Which operators carry a lower bound: H₅⁻ as a straight chain with spacings 1.25 and 2.50 Å in turn

H₅⁻, as a straight chain with spacings 1.25 and 2.50 Å in turn. We keep all 6 electrons, in 5 atom-centred combinations of RHF/6-31G orbitals. They are 1 = s(H1), 2 = s(H2), 3 = s(H3), 4 = s(H4), 5 = s(H5).

Let a_p and b_p remove an up and a down electron from orbital p, and E_pq = a_p†a_q + b_p†b_q. Then H = Σ h_pq E_pq + ½ Σ (pq|rs) (E_pq E_rs − δ_qr E_ps) is defined by these rounded integrals, with h_pq = h_qp and (pq|rs) = (qp|rs) = (rs|pq). Any others are set to zero. That can drop small repulsion integrals, apart from their mean field, which we add to h. With that and the rounding, this H is only a model of the active space. Energies are in millihartree.
h11 = −1145, h22 = −1272, h33 = −1329, h44 = −1285, h55 = −989, h12 = −159, h13 = 8, h14 = −4, h23 = −24, h24 = 8, h34 = −153, h35 = 5, h45 = −25
(11|11) = 699, (11|22) = 364, (11|33) = 141, (11|44) = 103, (11|55) = 71, (22|22) = 712, (22|33) = 222, (22|44) = 141, (22|55) = 87, (33|33) = 677, (33|44) = 358, (33|55) = 143, (44|44) = 704, (44|55) = 223, (55|55) = 543
(12|12) = 8, (34|34) = 8, (45|45) = 4
(11|12) = −14, (11|13) = 3, (11|15) = −5, (11|23) = −6, (11|25) = 3, (22|12) = −14, (22|15) = −2, (22|23) = −10, (22|24) = 2, (22|25) = 6, (22|34) = −3, (22|45) = −2, (33|12) = −4, (33|13) = 4, (33|23) = −6, (33|25) = −2, (33|34) = −11, (33|35) = 14, (33|45) = −12, (44|13) = 2, (44|23) = −4, (44|34) = −10, (44|35) = 4, (44|45) = −23, (55|34) = −5, (55|35) = 8, (55|45) = −4

E₀ is the lowest energy of this finite-basis H for 6 electrons with total spin 0. ⟨H⟩ is linear in the moments γ_pq = ⟨E_pq⟩ and Γ(pq|rs) = ⟨E_pq E_rs⟩ − δ_qr γ_ps, the spin-free one- and two-electron reduced density matrices (RDMs). As H is real, we can take the state to be real, with γ_pq = γ_qp and Γ(pq|rs) = Γ(rs|pq) = Γ(qp|sr). Minimizing ⟨H⟩ over all values of the moments that meet a chosen set of necessary conditions is a semidefinite program, and gives a lower bound (the variational 2-RDM method, or bootstrap).

Our operators are the excitations E_pq, the triplet excitations M_pq = √6 b_p†a_q, the singlet pairs S_pq = b_q a_p + b_p a_q, the triplet pairs T_pq = √6 a_q a_p, the hole pairs S† and T†, and c_p = √2 a_p and c†. The square roots only clear fractions. Averaging a state over all directions of its spin leaves γ and Γ unchanged, so we always do so, for trial states too. Then γ and Γ determine the averages of our operators' products. Normal ordering gives
⟨M_pq†M_rs⟩ = 3δ_pr γ_qs − Γ(qp|rs) − 2Γ(qs|rp)
⟨S_pq†S_rs⟩ = Γ(pr|qs) + Γ(ps|qr)
⟨T_pq†T_rs⟩ = Γ(pr|qs) − Γ(ps|qr)
For holes, add 2δ_pq w_rs + 2δ_rs w_pq − δ_ps w_rq − δ_rq w_ps to each Γ(pq|rs), where w = δ − γ.

The N-representability conditions that we impose are:
- Sum rules, two for the number of electrons and one for the total spin: R = Σ γ_pp − 6, R_pq = Σ_r Γ(pq|rr) − 5γ_pq and V_pq = Σ_r Γ(pr|rq) + γ_pq are zero.
- Box bounds: 0 ≤ γ_pp ≤ 2, 0 ≤ Γ(pp|qq) ≤ 4, and any other γ is within ±1 and Γ within ±2.
- ⟨A†A⟩ ≥ 0 for each single operator A above.
- The square O†O has ⟨O†O⟩ ≥ 0 for every real combination O of the operators in a chosen basis, so that their moment matrix ⟨A†B⟩ is positive semidefinite. It has a block for each type of operator, and the constant 1 counts as type E. Complete blocks give the P (S, T), Q (S†, T†) and G (E, M) conditions.

This H is small enough to diagonalize, so we do that first. To make a trial state, we take the main kets of the exact lowest state, and optimize and round their amplitudes. This trial state, which we don't normalize, gives an upper bound. In its kets, pq creates the singlet pair a_p†b_q† + a_q†b_p†, and pp creates a_p†b_p†.
ψ = 100|12 34 55⟩ + 80|12 33 55⟩ + 66|11 34 55⟩ + 60|22 34 55⟩ + 56|11 33 55⟩ + 52|12 44 55⟩ + 46|22 33 55⟩ + 39|12 33 45⟩ − 36|12 35 44⟩ + 33|11 44 55⟩ + 32|22 44 55⟩ + 29|11 33 45⟩ − 25|11 35 44⟩ + 22|22 33 45⟩ − 21|22 35 44⟩ + 9|15 22 44⟩ − 8|11 25 34⟩ − 8|11 25 44⟩ − 8|14 22 55⟩ + 8|15 22 34⟩ + 7|11 24 55⟩ + 7|12 33 44⟩ − 7|13 22 55⟩ + 6|11 23 55⟩ − 6|11 25 33⟩ + 5|11 23 45⟩ + 5|11 33 44⟩ − 5|13 22 45⟩ − 5|14 33 55⟩ + 5|15 22 33⟩ + 4|22 33 44⟩ + 3|13 44 55⟩ + 2|11 23 44⟩ − 2|13 22 44⟩ − 2|24 33 55⟩ + |15 33 44⟩ + |23 44 55⟩
Its energy is U ≈ −4573.293, and its correlation energy, counted from the determinant of its most occupied natural orbitals, is 70. The orbitals hold 1.05, 0.97, 1.19, 0.97 and 1.82 electrons. By the gap we mean U minus the lower bound, and by a gain or loss a rise or fall of the lower bound. We also use E₀ to judge our progress and decide when to stop.

We start with all 111 operators in the basis. The bound is then −4574.614, and the gap is 1.321. Adding the T1 and T2 conditions as well, ⟨O†O + OO†⟩ ≥ 0 for every cubic O, would leave 0.189. The question is which of our operators the bound needs, if we let the gap grow to a limit of about 4.6. Choices are made before rounding, and ties or very near ties are broken arbitrarily. Gains, losses and computed bounds follow from the rounded gaps, so a very small gain or loss shows as zero. Moments, matrix entries, weights and other diagnostics are each rounded from unrounded values, so they can disagree in the last digits, or show as zero when small. Numbers are computed in floating point unless they are called proved. Proved bounds are rounded outwards, and the windows between them come from the printed numbers, as do percentages. By the minimizer we mean the optimal moments, taken near their analytic centre if they aren't unique.

Leaving aside the smallest blocks:
block | operators | gap without it | gap with no other block
E | 26 | 20.16 | 65.4
M | 25 | 1.712 | 205.9
S | 15 | 1.923 | 809
S† | 15 | 4.80 | 871
T | 10 | 1.321 | 1211
T† | 10 | 1.829 | 1204

The dual solution is a certificate: it writes ⟨H⟩ as the bound plus nonnegative terms, such as weighted squares. A term's slack is its value in ψ, so the slacks add up to the gap and show where the bound, or ψ, falls short. In a tight certificate, an operator's square can therefore have a large weight only if the operator nearly annihilates ψ. A certificate's split into squares isn't unique, so squares that we quote in different places can come from different splits.

These are some of the certificate's main squares:
weight | operator | slack
149 | E11 − 0.48 E44 − 0.29 E12 − 0.51 + … | 0.24
141 | E22 − 0.34 E44 + 0.32 E12 − 0.75 + … | 0.17
89 | E33 − 0.52 E34 − 0.45 E53 − 0.85 + … | 0.14
49 | S44† + 0.7 S45† + 0.43 S34† − 0.24 S35† + … | 0.03
37 | S22† + 0.68 S12† + 0.13 S25† + 0.06 S23† + … | 0.03
30 | S12 − 0.86 S22 − 0.73 S11 − 0.13 S25 + … | 0.05
27 | S34 − 0.77 S44 − 0.75 S33 + 0.52 S45 + … | 0.11
The operator E33 − 1.1 E34 takes an electron from the antibonding combination of s(H3) and s(H4), φ3 − 1.1φ4 (where φ_p is orbital p), which holds only 0.24 electrons. So its square averages to only 0.38 in ψ, against 1.7 for E33 alone.
The operator S44† + 2.5 S45† puts an electron into the combination of orbitals φ4 + 2.5φ5, which already holds 1.98 electrons. So its square averages to only 0.092 in ψ, against 0.74 for S44† alone.
The operator S22† + S12† puts an electron into the bonding combination of s(H2) and s(H1), φ2 + φ1, which already holds 1.90 electrons. So its square averages to only 0.15 in ψ, against 0.64 for S22† alone.

Losses from leaving out sum rules instead: the R_pp → 0.000; the other R_pq → 0.000; the spin rules → 0.241; all but R → 0.745.

We first remove the whole of blocks T, c and c†, which leaves a gap of 1.321. We then try removing each operator in turn, and drop E55, M25, M31, M32, M55, S14 and S24, which add little. That leaves a gap of 1.335. From here we remove one operator at a time. Removing an operator is like adding an infinite ε to its diagonal entry in the moment matrix. As ε grows, the bound falls at the rate Z, the operator's diagonal entry in the certificate's Gram matrix. But Z shrinks as other operators take over, at first over the range r = −Z/(dZ/dε). So Zr is a rough guide to the loss. It is usually too low, and far too low if the others can't take over fully. One extra solve gives Z and r for every operator, from the interior-point solver's Hessian on the central path at a barrier weight of gap/200. The first time, we try every removal by solving again. After that we try the four with the least Zr, five at random, and those that lost least when last tried. We take the one that loses least, and the tables show it with a random sample of the others that we tried.

With 84 operators left, the gap is 1.335. We try 84 removals, and show 9.
operator | Z | r | Zr | loss
E33 | 93 | 0.0051 | 0.47 | 1.394
M21 | 2.0 | 0.0050 | 0.010 | 0.025
M22 | 1.6 | 0.0075 | 0.012 | 0.009
M23 | 0.60 | 0.11 | 0.066 | 0.106
M33 | 4.1 | 0.0043 | 0.018 | 0.025
S45 | 7.2 | 0.038 | 0.27 | 0.327
T24† | 0.29 | 0.073 | 0.021 | 0.026
T34† | 42 | 0.012 | 0.50 | 0.216
T45† | 12 | 0.010 | 0.12 | 0.132
We remove M22, which flips the spin in s(H2). That makes M33 matter more: its loss rises from 0.025 to 0.090.

Next we remove M45, which leaves a gap of 1.350.

With 82 operators left, the gap is 1.350. We try 11 removals, and show 7.
operator | Z | r | Zr | loss
E14 | 0.17 | 0.059 | 0.010 | 0.010
M11 | 1.4 | 0.0069 | 0.010 | 0.027
M35 | 0.62 | 0.056 | 0.035 | 0.062
M41 | 0.12 | 0.11 | 0.013 | 0.013
M42 | 0.13 | 0.095 | 0.012 | 0.011
S45 | 7.5 | 0.043 | 0.32 | 0.429
S45† | 32 | 0.0093 | 0.30 | 0.313
We remove E14, which moves an electron from s(H4) to s(H1).

Next we remove these, with the gap after each: M42 → 1.371; M41 → 1.376.

With 79 operators left, the gap is 1.376. We try 13 removals, and show 6.
operator | Z | r | Zr | loss
M11 | 1.3 | 0.0072 | 0.009 | 0.033
M12 | 0.72 | 0.015 | 0.011 | 0.019
M15 | 0.11 | 0.51 | 0.056 | 0.108
M52 | 0.41 | 0.047 | 0.019 | 0.037
S11 | 19 | 0.015 | 0.29 | 0.531
T23† | 0.46 | 0.14 | 0.064 | 0.123
We remove M12, which moves an electron from s(H2) to s(H1) and flips its spin.
The new minimizer has Γ(15|32) = 0.20 (0.17 in ψ; coefficient 0 in ⟨H⟩) and Γ(34|55) = 1.557 (1.581 in ψ; coefficient −10 in ⟨H⟩, counting every term with this moment). For A = M53, B = M54, C = M12 and D = M11,
⟨A†A⟩ = 3γ33 − 2Γ(33|55) − Γ(35|53) = 0.3197
⟨A†B⟩ = 3γ34 − 2Γ(34|55) − Γ(35|54) = 0.2808, ⟨B†B⟩ = 3γ44 − 2Γ(44|55) − Γ(45|54) = 0.2686
⟨A†C⟩ = −Γ(12|35) − 2Γ(15|32) = −0.0556, ⟨B†C⟩ = −Γ(12|45) − 2Γ(15|42) = 0.0269, ⟨C†C⟩ = 3γ22 − 2Γ(11|22) − Γ(12|21) = 0.764
⟨A†D⟩ = −Γ(11|35) − 2Γ(13|51) = 0.0010, ⟨B†D⟩ = −Γ(11|45) − 2Γ(14|51) = 0.0636, ⟨C†D⟩ = 3γ12 − 3Γ(11|12) = 1.223, ⟨D†D⟩ = 3γ11 − 3Γ(11|11) = 2.128
So O = A − B + 0.7C − 0.4D has ⟨O†O⟩ = −0.0088, against 0.036 in ψ.

With 78 operators left, the gap is 1.395. We try 10 removals, and show 5.
operator | Z | r | Zr | loss
E24 | 0.30 | 0.045 | 0.014 | 0.029
M21 | 2.2 | 0.0054 | 0.012 | 0.089
M51 | 0.37 | 0.055 | 0.020 | 0.063
T13† | 0.14 | 0.11 | 0.015 | 0.018
T14† | 0.25 | 0.080 | 0.020 | 0.023
We remove T13†, which puts a triplet pair into s(H1) and s(H3).

With 77 operators left, the gap is 1.413. We try 12 removals, and show 8.
operator | Z | r | Zr | loss
E33 | 96 | 0.0060 | 0.58 | 1.76
M11 | 1.1 | 0.011 | 0.012 | 0.057
M34 | 13 | 0.0081 | 0.11 | 0.241
M43 | 1.8 | 0.0084 | 0.015 | 0.042
M52 | 0.41 | 0.052 | 0.021 | 0.039
S14† | 1.3 | 0.048 | 0.062 | 0.149
T14† | 0.30 | 0.080 | 0.024 | 0.028
T15† | 4.2 | 0.018 | 0.076 | 0.257
We remove T14†, which puts a triplet pair into s(H1) and s(H4). That makes E22 matter more: its loss rises from 2.36 to 3.20.
The new minimizer has Γ(12|55) = 1.607 (1.633 in ψ; coefficient 0 in ⟨H⟩) and γ45 = 0.417 (0.406 in ψ; coefficient −50 in ⟨H⟩). For A = T15†, B = T25†, C = T14† and D = T24†,
⟨A†A⟩ = 6 − 3γ11 − 3γ55 + Γ(11|55) − Γ(15|51) = 0.2207
⟨A†B⟩ = −3γ12 + Γ(12|55) − Γ(15|52) = −0.2445, ⟨B†B⟩ = 6 − 3γ22 − 3γ55 + Γ(22|55) − Γ(25|52) = 0.3042
⟨A†C⟩ = −3γ45 + Γ(11|45) − Γ(14|51) = −0.5444, ⟨B†C⟩ = Γ(12|45) − Γ(15|42) = 0.5963, ⟨C†C⟩ = 6 − 3γ11 − 3γ44 + Γ(11|44) − Γ(14|41) = 1.425
⟨A†D⟩ = Γ(12|54) − Γ(14|52) = 0.5281, ⟨B†D⟩ = −3γ45 + Γ(22|45) − Γ(24|52) = −0.6829, ⟨C†D⟩ = −3γ12 + Γ(12|44) − Γ(14|42) = −1.381, ⟨D†D⟩ = 6 − 3γ22 − 3γ44 + Γ(22|44) − Γ(24|42) = 1.617
So O = A + 0.9B + 0.3C + 0.3D has ⟨O†O⟩ = −0.0043, against 0.0036 in ψ.

With 76 operators left, the gap is 1.441. We try 15 removals, and show 9.
operator | Z | r | Zr | loss
E11 | 132 | 0.0044 | 0.58 | 3.89
E41 | 0.46 | 0.073 | 0.034 | 0.119
M11 | 1.4 | 0.0092 | 0.013 | 0.056
M43 | 2.0 | 0.0085 | 0.017 | 0.045
M52 | 0.41 | 0.053 | 0.022 | 0.045
M53 | 6.0 | 0.0093 | 0.056 | 0.083
S11 | 19 | 0.016 | 0.30 | 0.660
S13† | 0.48 | 0.039 | 0.019 | 0.061
T34† | 44 | 0.015 | 0.66 | 0.246
We remove M43, which moves an electron from s(H3) to s(H4) and flips its spin.
The new minimizer has Γ(13|31) = −0.67 (−0.62 in ψ; coefficient 0 in ⟨H⟩) and Γ(13|42) = −0.384 (−0.368 in ψ; coefficient 0 in ⟨H⟩). For A = M21, B = M11, C = M43 and D = M33,
⟨A†A⟩ = 3γ11 − 2Γ(11|22) − Γ(12|21) = 0.991
⟨A†B⟩ = −3Γ(11|12) = −1.444, ⟨B†B⟩ = 3γ11 − 3Γ(11|11) = 2.128
⟨A†C⟩ = −Γ(12|43) − 2Γ(13|42) = 0.004, ⟨B†C⟩ = −Γ(11|34) − 2Γ(13|41) = −0.020, ⟨C†C⟩ = 3γ33 − 2Γ(33|44) − Γ(34|43) = 1.374
⟨A†D⟩ = −Γ(12|33) − 2Γ(13|32) = 0.027, ⟨B†D⟩ = −Γ(11|33) − 2Γ(13|31) = 0.074, ⟨C†D⟩ = −3Γ(33|34) = −1.605, ⟨D†D⟩ = 3γ33 − 3Γ(33|33) = 1.947
So O = A + 0.7B − 0.7C − 0.6D has ⟨O†O⟩ = −0.042, against 0.021 in ψ.

With 75 operators left, the gap is 1.486. We try 11 removals, and show 5.
operator | Z | r | Zr | loss
E33 | 102 | 0.0068 | 0.69 | 3.98
M11 | 1.7 | 0.010 | 0.017 | 0.034
M44 | 4.2 | 0.017 | 0.071 | 0.102
M52 | 0.36 | 0.048 | 0.017 | 0.025
S34 | 27 | 0.041 | 1.1 | 0.637
We remove M52, which moves an electron from s(H2) to s(H5) and flips its spin.

Next we remove M11, which leaves a gap of 1.549.

With 73 operators left, the gap is 1.549. We try 11 removals, and show 5.
operator | Z | r | Zr | loss
E52 | 5.6 | 0.023 | 0.13 | 0.325
E54 | 16 | 0.0066 | 0.11 | 0.230
M51 | 0.083 | 0.28 | 0.023 | 0.031
S13 | 0.24 | 0.13 | 0.031 | 0.051
S13† | 0.86 | 0.028 | 0.024 | 0.067
We remove M51, which moves an electron from s(H1) to s(H5) and flips its spin.

Next we remove M54, which leaves a gap of 1.616.

With 71 operators left, the gap is 1.616. We try 11 removals, and show 8.
operator | Z | r | Zr | loss
E51 | 2.5 | 0.012 | 0.030 | 0.090
M13 | 0.15 | 0.17 | 0.026 | 0.037
M24 | 0.18 | 0.18 | 0.032 | 0.059
S13 | 0.27 | 0.13 | 0.035 | 0.054
S23 | 0.43 | 0.13 | 0.056 | 0.105
S34 | 29 | 0.053 | 1.5 | 0.876
S13† | 1.0 | 0.032 | 0.032 | 0.065
S23† | 0.82 | 0.079 | 0.065 | 0.147
We remove M13, which moves an electron from s(H3) to s(H1) and flips its spin.

With 70 operators left, the gap is 1.653. We try 10 removals, and show 7.
operator | Z | r | Zr | loss
E31 | 1.2 | 0.045 | 0.054 | 0.125
M24 | 0.16 | 0.15 | 0.024 | 0.039
M35 | 0.50 | 0.069 | 0.035 | 0.060
M44 | 1.6 | 0.017 | 0.027 | 0.038
S11† | 48 | 0.011 | 0.53 | 0.929
S13† | 0.79 | 0.026 | 0.021 | 0.043
S45† | 28 | 0.0091 | 0.25 | 0.587
We remove M44, which flips the spin in s(H4).

Next we remove M53, which leaves a gap of 1.705.

With 68 operators left, the gap is 1.705. We try 9 removals, and show 6.
operator | Z | r | Zr | loss
E22 | 135 | 0.0042 | 0.57 | 3.42
M14 | 0.23 | 0.14 | 0.032 | 0.054
M23 | 0.30 | 0.18 | 0.054 | 0.078
M24 | 0.10 | 0.15 | 0.015 | 0.019
S13 | 0.28 | 0.12 | 0.034 | 0.054
T45† | 16 | 0.019 | 0.30 | 0.797
We remove M24, which moves an electron from s(H4) to s(H2) and flips its spin.

Next we remove these, with the gap after each: S13† → 1.747; M15 → 1.795; M23 → 1.817; M14 → 1.823; M21 → 1.852; M33 → 1.852; M34 → 1.852; M35 → 1.852; S13 → 1.947.

With 58 operators left, the gap is 1.947. We try 9 removals, and show 7.
operator | Z | r | Zr | loss
E24 | 0.83 | 0.054 | 0.045 | 0.159
E25 | 0.43 | 0.091 | 0.039 | 0.061
E52 | 5.8 | 0.020 | 0.12 | 0.357
S34 | 30 | 0.086 | 2.6 | 2.95
S14† | 0.94 | 0.058 | 0.055 | 0.112
T15† | 3.0 | 0.070 | 0.21 | 0.704
T35† | 14 | 0.015 | 0.21 | 0.412
We remove E25, which moves an electron from s(H5) to s(H2).

Next we remove E41, which leaves a gap of 2.081.

With 56 operators left, the gap is 2.081. We try 11 removals, and show 6.
operator | Z | r | Zr | loss
E13 | 2.7 | 0.24 | 0.65 | 2.40
E15 | 0.28 | 0.33 | 0.092 | 0.179
S15 | 0.39 | 0.19 | 0.074 | 0.175
S15† | 4.1 | 0.021 | 0.086 | 0.396
S24† | 1.1 | 0.056 | 0.062 | 0.074
S55† | 143 | 0.15 | 21 | 2.09
We remove S24†, which puts a singlet pair into s(H2) and s(H4). That makes the constant matter more: its loss rises from 0.581 to 0.96.
The new minimizer has γ11 = 1.052 (1.046 in ψ) and Γ(24|42) = −0.58 (−0.47 in ψ; coefficient 0 in ⟨H⟩). For A = S11†, B = S12†, C = S23† and D = S24†,
⟨A†A⟩ = 4 − 4γ11 + 2Γ(11|11) = 0.476
⟨A†B⟩ = −2γ12 + 2Γ(11|12) = −0.812, ⟨B†B⟩ = 2 − γ11 − γ22 + Γ(11|22) + Γ(12|21) = 1.388
⟨A†C⟩ = 2Γ(12|13) = −0.049, ⟨B†C⟩ = −γ13 + Γ(12|23) + Γ(13|22) = 0.117, ⟨C†C⟩ = 2 − γ22 − γ33 + Γ(22|33) + Γ(23|32) = 0.523
⟨A†D⟩ = 2Γ(12|14) = 0, ⟨B†D⟩ = −γ14 + Γ(12|24) + Γ(14|22) = 0.029, ⟨C†D⟩ = −γ34 + Γ(22|34) + Γ(23|42) = −0.449, ⟨D†D⟩ = 2 − γ22 − γ44 + Γ(22|44) + Γ(24|42) = 0.436
So O = A + 0.6B − 0.5C − 0.5D has ⟨O†O⟩ = −0.022, against 0.022 in ψ.

Next we remove these, with the gap after each: S15 → 2.344; S15† → 2.582.

With 53 operators left, the gap is 2.582. We try 14 removals, and show 7.
operator | Z | r | Zr | loss
E23 | 2.7 | 0.22 | 0.59 | 1.70
E51 | 4.8 | 0.044 | 0.21 | 0.50
E52 | 8.1 | 0.029 | 0.23 | 0.67
E54 | 33 | 0.058 | 1.9 | 1.60
S25 | 0.28 | 0.74 | 0.21 | 0.341
S33 | 13 | 0.069 | 0.90 | 1.82
S35† | 10 | 0.010 | 0.10 | 0.287
We remove S35†, which puts a singlet pair into s(H3) and s(H5). That makes the constant matter more: its loss rises from 1.20 to 2.64.
The new minimizer has Γ(55|55) = 1.59 (1.65 in ψ) and Γ(35|55) = −0.337 (−0.325 in ψ; coefficient 16 in ⟨H⟩). For A = S55†, B = S35† and C = S44†,
⟨A†A⟩ = 4 − 4γ55 + 2Γ(55|55) = 0.005
⟨A†B⟩ = −2γ35 + 2Γ(35|55) = 0.014, ⟨B†B⟩ = 2 − γ33 − γ55 + Γ(33|55) + Γ(35|53) = 0.177
⟨A†C⟩ = 2Γ(45|45) = 0.058, ⟨B†C⟩ = 2Γ(34|54) = 0.354, ⟨C†C⟩ = 4 − 4γ44 + 2Γ(44|44) = 0.72
So O = A + 0.8B − 0.5C has ⟨O†O⟩ = −0.021, against 0.0036 in ψ.

Next we remove these, with the gap after each: S25 → 3.22; E51 → 3.51; S23 → 3.82; T23† → 4.31.

Every removal that we try now would take the gap past our limit, so we stop. A check of all the removals shows that the cheapest, of S45†, would raise it to 4.89. We end with these 48 operators, for which the bound is −4577.60 and the gap is 4.31:
Block E: all but E14, E25, E41, E51 and E55
Block S: all but S13, S14, S15, S23, S24 and S25
Block S†: all but S13†, S15†, S24† and S35†
Block T†: all but T13†, T14† and T23†

Losses don't add. Two operators that can stand in for each other lose more together than the sum, and two that need each other lose less. We try a random 40 of the 727 pairs that share an orbital or a block. These are the three that lose most relative to the sum, the two that lose least, and three more at random:
A | B | without A | without B | without both
1 | E35 | 5.54 | 3.42 | 8.88
E11 | S11 | 47.8 | 6.84 | 153.0
E22 | S22 | 23.93 | 8.00 | 132.7
E23 | T34† | 11.33 | 4.03 | 20.58
E33 | E52 | 34.3 | 2.19 | 35.9
E34 | S34 | 7.05 | 3.96 | 28.0
E35 | E45 | 3.42 | 3.83 | 5.90
E35 | T45† | 3.42 | 2.30 | 4.51

The sum-of-squares certificate for the conditions that we chose, rounded to rational numbers and verified in exact arithmetic, proves E₀ ≥ −4577.61. These are some of its main squares:
weight | operator | slack
143 | E33 − 0.39 E34 + 0.35 E22 − 1.51 + … | 0.47
118 | E44 − 0.38 E43 + 0.34 E34 − 0.54 + … | 0.32
69 | S11† + 0.41 S12† − 0.26 S22† − 0.06 S23† + … | 0.07
54 | S22† + 0.66 S12† + 0.05 S23† + 0.05 S25† + … | 0.07
44 | S12 − 0.81 S22 − 0.77 S11 + … | 0.31
27 | S34 − 0.87 S44 − 0.67 S33 + 0.47 S45 + … | 0.19
The operator E34 − 0.9 E33 takes an electron from the antibonding combination of s(H4) and s(H3), φ4 − 0.9φ3, which holds only 0.24 electrons. So its square averages to only 0.31 in ψ, against 1.4 for E34 alone.

With the trial state, we have proved −4577.61 ≤ E₀ ≤ −4573.29, a window of 4.32, or 6.2% of ψ's correlation energy. Our earlier diagonalization gave E₀ ≈ −4573.48, so the lower bound is off by 4.13 and the upper by 0.19.